The one-dimensional soft-Coulomb model of [H–He–H–H–H]²⁺

Four electrons on a continuous line repel by w(r) = 1/√(r² + 1), in atomic units. Fixed nuclei of charges 1, 2, 1, 1 and 1 at x = −4, −2.5, 0.5, 2.5 and 4 attract each with v(x) = −1/√((x + 4)² + 1) − 2/√((x + 2.5)² + 1) − 1/√((x − 0.5)² + 1) − 1/√((x − 2.5)² + 1) − 1/√((x − 4)² + 1). E is the lowest singlet, and E′ the second singlet. Nuclear repulsion is not included.

Bounds, including those on v, orbital energies and Onsager's cost, are rounded outwards (lower ones down, upper ones up). Gaps and the percentage recovered come from the printed numbers.

Cutting the line at ±12 with Neumann conditions can only lower E, and v ≥ −0.545 outside. With one, two, three or four electrons out there, their repulsion dropped and the rest bounded as below, the energy is at least −6.748 − 0.545 = −7.293, −4.936 − 2 × 0.545 = −6.026, −2.773 − 3 × 0.545 = −4.408 or −4 × 0.545 = −2.180. So a lower bound for |x| < 12 holds on the whole line, up to −7.293.

At the nuclei, v(−4) = −1 − 2/√3.25 − 1/√21.25 − 1/√43.25 − 1/√65 = −2.602, v(−2.5) = −1/√3.25 − 2 − 1/√10 − 1/√26 − 1/√43.25 = −3.219, v(0.5) = −1/√21.25 − 2/√10 − 1 − 1/√5 − 1/√13.25 = −2.571, v(2.5) = −1/√43.25 − 2/√26 − 1/√5 − 1 − 1/√3.25 = −2.546 and v(4) = −1/√65 − 2/√43.25 − 1/√13.25 − 1/√3.25 − 1 = −2.258. Inside the cuts, orbitals 1 to 6 have energies of at least −2.773, −2.391, −2.144, −1.888, −1.556, −1.259. Dropping w gives E ≥ −2 × 2.773 − 2 × 2.391 = −10.328.

Onsager: w is positive definite, so the four electrons with countercharges 0.6, 1.2, 0.7, 0.8 and 0.5 at −4, −2.5, 0.5, 2.5 and 4 have energy ≥ 0, self-terms included. In place of their repulsion, v becomes −0.4/√((x + 4)² + 1) − 0.8/√((x + 2.5)² + 1) − 0.3/√((x − 0.5)² + 1) − 0.2/√((x − 2.5)² + 1) − 0.5/√((x − 4)² + 1), at a cost of ½(4 + 0.6² + 1.2² + 0.7² + 0.8² + 0.5²)w(0) + 1.12w(1.5) + 0.56w(2) + 0.84w(3) + 0.35w(3.5) + 0.42w(4.5) + 0.96w(5) + 1.08w(6.5) + 0.3w(8) ≤ 5.305. The new levels inside the cuts give E ≥ −2 × 0.982 − 2 × 0.761 − 5.305 = −8.791, recovering 67% of w's effect (about 2.28).

A preliminary trial state gives E ≤ −8.04. Bazley's inequality w ≥ P[P(w + c)⁻¹P]⁻¹P − c holds for any projection P and shift c > 0. If P keeps the orbital products with energy under the cutoff −8.04 + 6c, all others stay at or above −8.04, and a finite matrix gives the bound. Projected singly, the pairs in the orbitals (1,1,2,2), even or odd under exchange, would trade means for harmonic means:
pair | number | ⟨w⟩ | 1/⟨1/(w + 0.02)⟩ − 0.02
(1,1) even | 1 | 0.731 | 0.653
(1,2) odd | 3 | 0.314 − 0.030 ≈ 0.284 | 0.247
(1,2) even | 1 | 0.314 + 0.030 ≈ 0.344 | 0.266
(2,2) even | 1 | 0.591 | 0.455
First order is about −10.328 + 0.731 + 3 × 0.284 + 0.344 + 0.591 ≈ −7.810. The cutoff −7.92 keeps 92 singlets and gives −8.067. The best trial state's main configurations in the first eight orbitals have these uncertified weights.
orbitals | energy | in that matrix's lowest state | in the best trial state
(1,1,2,2) | −2 × 2.773 − 2 × 2.391 = −10.328 | 0.6637 | 0.6594
(1,1,2,3) | −2 × 2.773 − 2.391 − 2.144 = −10.081 | 0.1855 | 0.1830
(1,1,2,4) | −2 × 2.773 − 2.391 − 1.888 = −9.825 | 0.0647 | 0.0644
(1,2,2,3) | −2.773 − 2 × 2.391 − 2.144 = −9.699 | 0.0214 | 0.0202
(1,1,2,5) | −2 × 2.773 − 2.391 − 1.556 = −9.493 | 0.0166 | 0.0168
(1,2,2,4) | −2.773 − 2 × 2.391 − 1.888 = −9.443 | 0.0094 | 0.0103
(1,1,2,6) | −2 × 2.773 − 2.391 − 1.259 = −9.196 | 0.0074 | 0.0079
all others | – | 0.0313 | 0.0380

Rayleigh–Ritz with walls at ±12 gives upper bounds, and gaps are relative to w's effect, 2.28.
c | cutoff | Neumann states | lower | upper | gap | time
0.02 | −7.92 | 92 | −8.067 | −8.049 | 0.79% | 0.097 s
0.15 | −7.14 | 242 | −8.0584 | −8.0517 | 0.29% | 0.16 s
0.3 | −6.24 | 594 | −8.0554 | −8.0525 | 0.13% | 0.31 s
0.5 | −5.04 | 1594 | −8.0540 | −8.0528 | 0.053% | 1.5 s
So −8.0540 ≤ E ≤ −8.0528. The trial state has ⟨Σw⟩ ≈ 2.10 and largest natural occupations 1.979, 1.898, 0.098, 0.019, with 0.647, 1.316, 0.655, 0.865 and 0.517 electrons nearest to x = −4, −2.5, 0.5, 2.5 and 4.

The same method encloses the other state.
state | bound without w (inside the cuts) | main orbitals and weight | lower | upper | minus E
second singlet | −10.081 | (1,1,2,3), 35% | −7.7084 | −7.7052 | [0.3444, 0.3488]

Moving the five nuclei gives:
spacings | nuclear repulsion | that plus E | E′ − E
0.5, 2, 1, 0.5 | 6.9101 | [−3.1471, −3.1450] | [0.6361, 0.6422]
1, 2.5, 1.5, 1 | 5.3027 | [−3.6491, −3.6454] | [0.4689, 0.4763]
1.5, 3, 2, 1.5 | 4.20786 | [−3.8462, −3.8449] | [0.3444, 0.3488]
2, 3.5, 2.5, 2 | 3.4587 | [−3.8832, −3.8789] | [0.2635, 0.2724]
3, 4.5, 3.5, 3 | 2.5324 | [−3.7919, −3.7867] | [0.1689, 0.1818]
So along this path the total has a local minimum between (1.5, 3, 2, 1.5) and (3, 4.5, 3.5, 3).